Four strictly correlated electrons in a dome-shaped dot

In the continuous plane, four electrons have a density ρ ∝ (1 − r²/4)^(3/2) for r < 2. Pairs at distance d repel with w = exp(−d/5)/d. V is the least mean repulsion of any plan, a joint distribution of the 4 positions with density ρ.

Bounds on V are rounded outwards (lower ones down, upper ones up), and percentages come from the printed numbers unless stated otherwise.

A first bound uses only ∫r²ρ = 4·(8/7) = 32/7. As Σ_{i<j} d² = 4Σ|r_i|² − |Σr_i|², the mean d² of the 6 pairs is at most (2/3)·(32/7) ≈ 3.05, and since w is falling and convex in d², V is at least 6 times w at that d²: V ≥ 2.42.

Upper bounds. The mean number N(r) within r is 1, 2, … at r = 0.659, 0.984, 1.30. Cut ρ into 1600 thin annuli of equal weight, deal them into 400 equally likely configurations, optimize each one's angles and rotate it at random. Placing electrons at N(r) = t, 1 + t, 2 + t, … for 0 < t < 1 gives V ≤ 2.91705, the zigzag t, 2 − t, 2 + t, 4 − t gives 2.85906, and annealing the deal gives 2.85461 (3 s).

Lower bounds. Suppose w ≥ g = u(r) + u(r′) + Σ_{l≤L} K_l(r, r′) cos lθ at all radii and mutual angles θ, where each kernel K_l is positive semidefinite. Summed over all pairs and self-pairs, its term is a sum of squared multipole moments, which average at least those of ρ (zero for l > 0). So V ≥ 3∫ρu + ½∬ρρK₀ − ½Σ∫ρK_l(r, r). A semidefinite program finds g in 16 radial splines, and interval arithmetic checks it everywhere, lowering it slightly where needed. Gaps to the best plan are relative to its repulsion:
L | unknowns | V ≥ | gap | time | g at r = r′ = 0.98
0 | 136 | 2.26360 | 21% | 3 s | 0.345
1 | 272 | 2.80374 | 1.8% | 4 s | 0.529 + 0.225 cos θ
2 | 408 | 2.85252 | 0.073% | 5 s | 0.599 + 0.310 cos θ + 0.056 cos 2θ
3 | 544 | 2.85273 | 0.066% | 6 s | 0.600 + 0.311 cos θ + 0.056 cos 2θ
Terms of g under 0.0005 in size are left out.

So 2.85273 ≤ V ≤ 2.85461. What follows is uncertified. In the best plan, multipole fluctuations account for 7% of the unrounded gap (l = 1), 14% (l = 2) and 8% (l = 3). The rest is any other l, w − g on the plan's pairs, and discretization.

The bound's derivative approximates the Kantorovich potential v = δV/δρ; a trap −v would balance the repulsion. The last three columns are averages over the best plan, for an electron at r and for the count within r:
r | N(r) | ρ | v − v(1.7) | outward force | distance to nearest neighbour | count's variance
0.29 | 0.21 | 0.77 | 1.35 | 0.68 | 1.2 | 0.16
0.5 | 0.60 | 0.72 | 1.17 | 0.92 | 1.3 | 0.24
0.66 | 1.00 | 0.67 | 1.02 | 1.0 | 1.3 | 0.01
0.8 | 1.41 | 0.61 | 0.868 | 1.0 | 1.3 | 0.25
0.92 | 1.79 | 0.56 | 0.739 | 1.1 | 1.2 | 0.16
1 | 2.05 | 0.52 | 0.652 | 1.1 | 1.2 | 0.18
1.2 | 2.69 | 0.41 | 0.438 | 1.0 | 1.3 | 0.22
1.3 | 2.99 | 0.35 | 0.338 | 0.97 | 1.3 | 0.11
1.5 | 3.49 | 0.23 | 0.157 | 0.85 | 1.4 | 0.25
1.7 | 3.84 | 0.12 | 0 | 0.73 | 1.6 | 0.14

How closely the rounded series for g follow w at r = r′ = 0.98:
θ | w | L = 1 | L = 2 | L = 3
15° | 3.714 | 0.746 | 0.947 | 0.949
30° | 1.781 | 0.724 | 0.895 | 0.897
45° | 1.148 | 0.688 | 0.818 | 0.820
60° | 0.839 | 0.642 | 0.726 | 0.728
75° | 0.660 | 0.587 | 0.631 | 0.632
90° | 0.547 | 0.529 | 0.543 | 0.544
105° | 0.471 | 0.471 | 0.470 | 0.471
120° | 0.420 | 0.417 | 0.416 | 0.417
150° | 0.362 | 0.334 | 0.359 | 0.359
180° | 0.345 | 0.304 | 0.345 | 0.345

Each program's dual is a relaxed pair distribution. In any plan 4 + 2⟨Σ_{i<j} cos lθ⟩ is a mean square, but these distributions need to keep it nonnegative only for l ≤ L:
l | L = 1 | L = 2 | L = 3 | plan
1 | 0.1 | 0.2 | 0.2 | 0.2
2 | −5 | 0.2 | 0.3 | 0.1
3 | 13 | 1.8 | 2.3 | 1.7
4 | 6 | 12 | 12 | 11
5 | −5 | −1.0 | −0.9 | 2.2
6 | 7 | 5 | 4 | 2.1

Some of the plan's configurations, as radii and angles from the outermost, with their repulsion before rounding:
1.4 at 0°, 1.3 at 144°, 0.96 at 252°, 0.20 at 69°: repulsion 2.86
1.5 at 0°, 1.2 at 161°, 0.89 at 262°, 0.35 at 70°: repulsion 2.86
1.5 at 0°, 1.1 at 169°, 0.83 at 269°, 0.46 at 73°: repulsion 2.87
1.4 at 0°, 1.1 at 175°, 0.76 at 271°, 0.54 at 82°: repulsion 2.92
1.7 at 0°, 1.0 at 178°, 0.69 at 280°, 0.62 at 76°: repulsion 2.81